Dicke model of 5 qubits with a direct dipole coupling

N = 5 qubits with Pauli matrices X, Y, Z couple to an untruncated mode through q = a + a† and y = ΣXᵢ/√N. In units of a's quantum,
H = a†a + 2ΣZᵢ + 0.2qy − 0.25y².
Enclose the ground energy E over all spin sectors, and ⟨q²⟩.

Bounds are rounded outwards (lower ones down, upper ones up). Gaps and percentage errors come from the printed numbers.

With |A|² = A†A, a†a = |a − a†|²/4 + q²/4 − 1/2, so the commuting coordinates x = (q, y) have the potential xᵀKx/4, with K = [1, 0.4; 0.4, −1]. The qubits' splitting is Δ = 4. If their total spin were an oscillator (Holstein–Primakoff), the squared frequencies would be the eigenvalues of diag(1, 4)(K + diag(0, 4)), so z² − 13z + 11.36 = 0 and z ≈ 0.942, 12.1. The unrounded roots estimate E as (Σ√z − 5)/2 − 10 ≈ −10.278462. A product state with ⟨X⟩ = 0, and each mode in its best Gaussian state, gives E ≤ −10.250000. Ritz's method on 486 permutation-symmetric states about it gives E ≤ −10.273328, a gain of C ≈ 0.0233.

From below, subtract |A|²/4 for one operator A on each mode and each qubit, as if the ground state were a Gaussian in x.
For a: A = (a − a†) + 0.984q + 0.088y. Its commutator leaves (0.984 − 1)/2 = −0.008.
For a qubit: A = −icY + 2.055(X − y/√5) + (0.175q + 1.793y)/√5. Its own X has the weight 2.055 + (1.793 − 2.055)/5 = 2.0026, so c = 4/2.0026 ≈ 1.9974034 makes the commutator supply 2Z. In the sum over the group, Σ(X − y/√N)² = N − y² and its cross terms cancel, so the group costs 5(c² + 2.055²)/4 ≤ 10.265807.
Let W's rows be the linear forms in x that end each A. What is left of K is
K + diag(0, 2.055²) − WᵀW = [0.001119, −0.000367; −0.000367, 0.000432].
That is positive semidefinite, with the nonzero pivots 0.0011, 3.1e-4, so E ≥ −0.008 − 10.265807 = −10.273807.

With more digits, and with parts of W left out:
restriction | lower bound | gap/C | time
no x in the mode's A (adiabatic) | −10.764 | 21 | 40 ms
W diagonal | −10.490 | 9.3 | 10 ms
no q in the qubits' A | −10.309 | 1.5 | 10 ms
no y in the mode's A | −10.2762 | 0.12 | 10 ms
no restriction | −10.273381 | 0.0023 | 10 ms
The oscillator estimate is too low by 22% of C.

Re-optimized squares give H + 0.01q² ≥ −10.263241 and H − 0.01q² ≥ −10.283737. Subtracting E ≤ −10.273328 and dividing shows 1.0087 ≤ ⟨q²⟩ ≤ 1.0409 in the ground state, where a's vacuum has 1.

With one thing changed, and C taken afresh in each row:
change | product state's energy (⟨X⟩ = 0) | oscillator estimate | E | gap/C
mode–qubit couplings × 0.25 | −10.250000 | −10.268596 | [−10.264134, −10.264116] | 0.0013
× 0.5 | −10.250000 | −10.270546 | [−10.265964, −10.265940] | 0.0015
× 0.75 | −10.250000 | −10.273821 | [−10.269036, −10.269001] | 0.0018
× 1.5 | −10.25000 | −10.29210 | [−10.28611, −10.28597] | 0.0039
× 2 | −10.25000 | −10.31225 | [−10.30475, −10.30443] | 0.0059
each N × 4 | −40.250000 | −40.278462 | [−40.277126, −40.277103] | 8.5e-4
each N × 20 | −200.250000 | −200.278462 | [−200.278197, −200.278185] | 4.3e-4